Temple and Lehmann bounds for a Cornell potential with a Gaussian contact term for bottom–charm mesons in the s wave

In the continuum in three dimensions, H = −0.4∇² + V(r), in GeV and GeV⁻¹, for a reduced mass of 1.25, with V(r) = −0.5/r + 0.18r − 0.6e^(−r²). Bound the lowest level E with ℓ = 0, using N-term polynomials in r times r e^(−1.25r) or in r² times r e^(−0.4r²) as reduced radial functions. Errors are relative to the kinetic energy.

Bounds are rounded outwards (lower ones down, upper ones up), and Temple's parameter ρ is rounded down. Errors and the gap come from the printed numbers.

Temple's bound, E ≥ ⟨H⟩ − σ²/(ρ − ⟨H⟩) with σ² = ⟨H²⟩ − ⟨H⟩², follows from (H − E)(H − ρ) ≥ 0. It needs a ρ above ⟨H⟩ and no higher than the rest of this sector's spectrum. Interval arithmetic shows V ≥ 0.8275 − 1.46/r. That Coulomb potential, a constant plus 0.4[−b/r] with b = 3.65, adds 0.4[−b²/(2n + 2)²] to that constant for n nodes. It therefore has its second level at 0.8275 + 0.4[−(3.65/4)²] ≈ 0.4944, so take ρ = 0.49. For reference, node counting gives −0.0225532 < E < −0.0225531, with a kinetic energy near 0.539. The tables give the N-term Ritz upper bound, that state's variance and Temple bound, and Lehmann's lower bound. Brackets give errors from the middle of the node count's interval.

For u = r e^(−1.25r), Hu/u = 0.5/r − 0.625 + 0.18r − 0.6e^(−r²). ⟨1/r⟩ = 5/4 = 1.25, ⟨r⟩ = 6/5 = 1.2 and ⟨e^(−r²)⟩ ≈ 0.36970746, so ⟨H⟩ ≈ −0.00582448. The square is 0.25/r² − 0.625/r + 0.570625 − 0.225r + 0.0324r² − 0.6e^(−r²)/r + 0.75e^(−r²) − 0.216r e^(−r²) + 0.36e^(−2r²), so ⟨H²⟩ ≈ 0.7812500 − 0.7812500 + 0.5706250 − 0.2700000 + 0.0622080 − 0.4337427 + 0.2772806 − 0.0563264 + 0.0816426 ≈ 0.231687 and σ² ≈ 0.23165. Temple subtracts 0.23165/0.49582 ≈ 0.4672.
With u normalized and ru added, the matrices of 1, H and H² are S ≈ [[1, 1.2], [1.2, 1.92]], H ≈ [[−0.00582448, −0.0608621], [−0.0608621, 0.354041]] and G ≈ [[0.231687, −0.392445], [−0.392445, 0.914116]]. From the unrounded entries, Ritz's equation is λ² − 1.01860λ − 0.0120131 ≈ 0. Lehmann's bound, the best Temple bound in the span, is the root below ρ of det(G − ρH − λ(H − ρS)), here λ² − 7.49796λ − 0.324493 ≈ 0.
N | Ritz | its σ² | its Temple bound | Lehmann
1 | −0.005 (3.3%) | 0.232 | −0.474 (84%) | −0.474 (84%)
2 | −0.011 (2.1%) | 0.1114 | −0.234 (39%) | −0.044 (4.0%)
3 | −0.0212 (0.25%) | 0.0122 | −0.046 (4.4%) | −0.0270 (0.83%)
4 | −0.02241 (0.027%) | 0.000730 | −0.0239 (0.25%) | −0.0236 (0.19%)
6 | −0.022529 (0.0045%) | 0.00166 | −0.0258 (0.60%) | −0.02343 (0.16%)
8 | −0.022535 (0.0034%) | 0.000898 | −0.0243 (0.32%) | −0.02282 (0.050%)
At N = 8 (1.4 s), the Ritz state's innermost 1% of probability carries 84% of σ², and its outermost 1% carries 1%. The node count's ρ = 0.663 would take Lehmann's bound to −0.02269 (0.025%).

For u = r e^(−0.4r²), Hu/u = −0.5/r + 0.96 + 0.18r − 0.256r² − 0.6e^(−r²). ⟨1/r⟩ = 0.8√5/√π ≈ 1.009253, ⟨r⟩ = √5/√π ≈ 1.261566, ⟨r²⟩ = 15/8 = 1.875 and ⟨e^(−r²)⟩ = 8/27 ≈ 0.2962963, so ⟨H⟩ ≈ 0.0246776. The square is 0.25/r² − 0.96/r + 0.7416 + 0.6016r − 0.45912r² − 0.09216r³ + 0.065536r⁴ + 0.6e^(−r²)/r − 1.152e^(−r²) − 0.216r e^(−r²) + 0.3072r²e^(−r²) + 0.36e^(−2r²), so ⟨H²⟩ ≈ 0.40000 − 0.96888 + 0.74160 + 0.75896 − 0.86085 − 0.29066 + 0.38400 + 0.26913 − 0.34133 − 0.05383 + 0.07585 + 0.05498 ≈ 0.16897 and σ² ≈ 0.16836. Temple subtracts 0.16836/0.46532 ≈ 0.3618.
Adding r²u gives S ≈ [[1, 1.875], [1.875, 5.85938]], H ≈ [[0.0246776, 0.0887735], [0.0887735, 2.40867]] and G ≈ [[0.168966, 0.221116], [0.221116, 2.93477]]. From the unrounded entries, Ritz's equation is λ² − 0.947357λ + 0.0219988 ≈ 0. Lehmann's is λ² − 1.25425λ − 0.514453 ≈ 0.
N | Ritz | its σ² | its Temple bound | Lehmann
1 | 0.025 (8.8%) | 0.1684 | −0.338 (59%) | −0.338 (59%)
2 | 0.024 (8.6%) | 0.173 | −0.348 (60%) | −0.326 (56%)
3 | −0.007 (2.9%) | 0.1306 | −0.270 (46%) | −0.204 (34%)
4 | −0.0098 (2.4%) | 0.1271 | −0.265 (45%) | −0.204 (34%)
6 | −0.0163 (1.2%) | 0.1085 | −0.231 (39%) | −0.172 (28%)
8 | −0.0186 (0.73%) | 0.0975 | −0.211 (35%) | −0.158 (25%)
At N = 8 (80 ms), the Ritz state's innermost 1% of probability carries 81% of σ², and its outermost 1% carries 1%.

With ρ = 0.49, the tables give at best −0.02282 ≤ E ≤ −0.022535, a gap of 0.053%.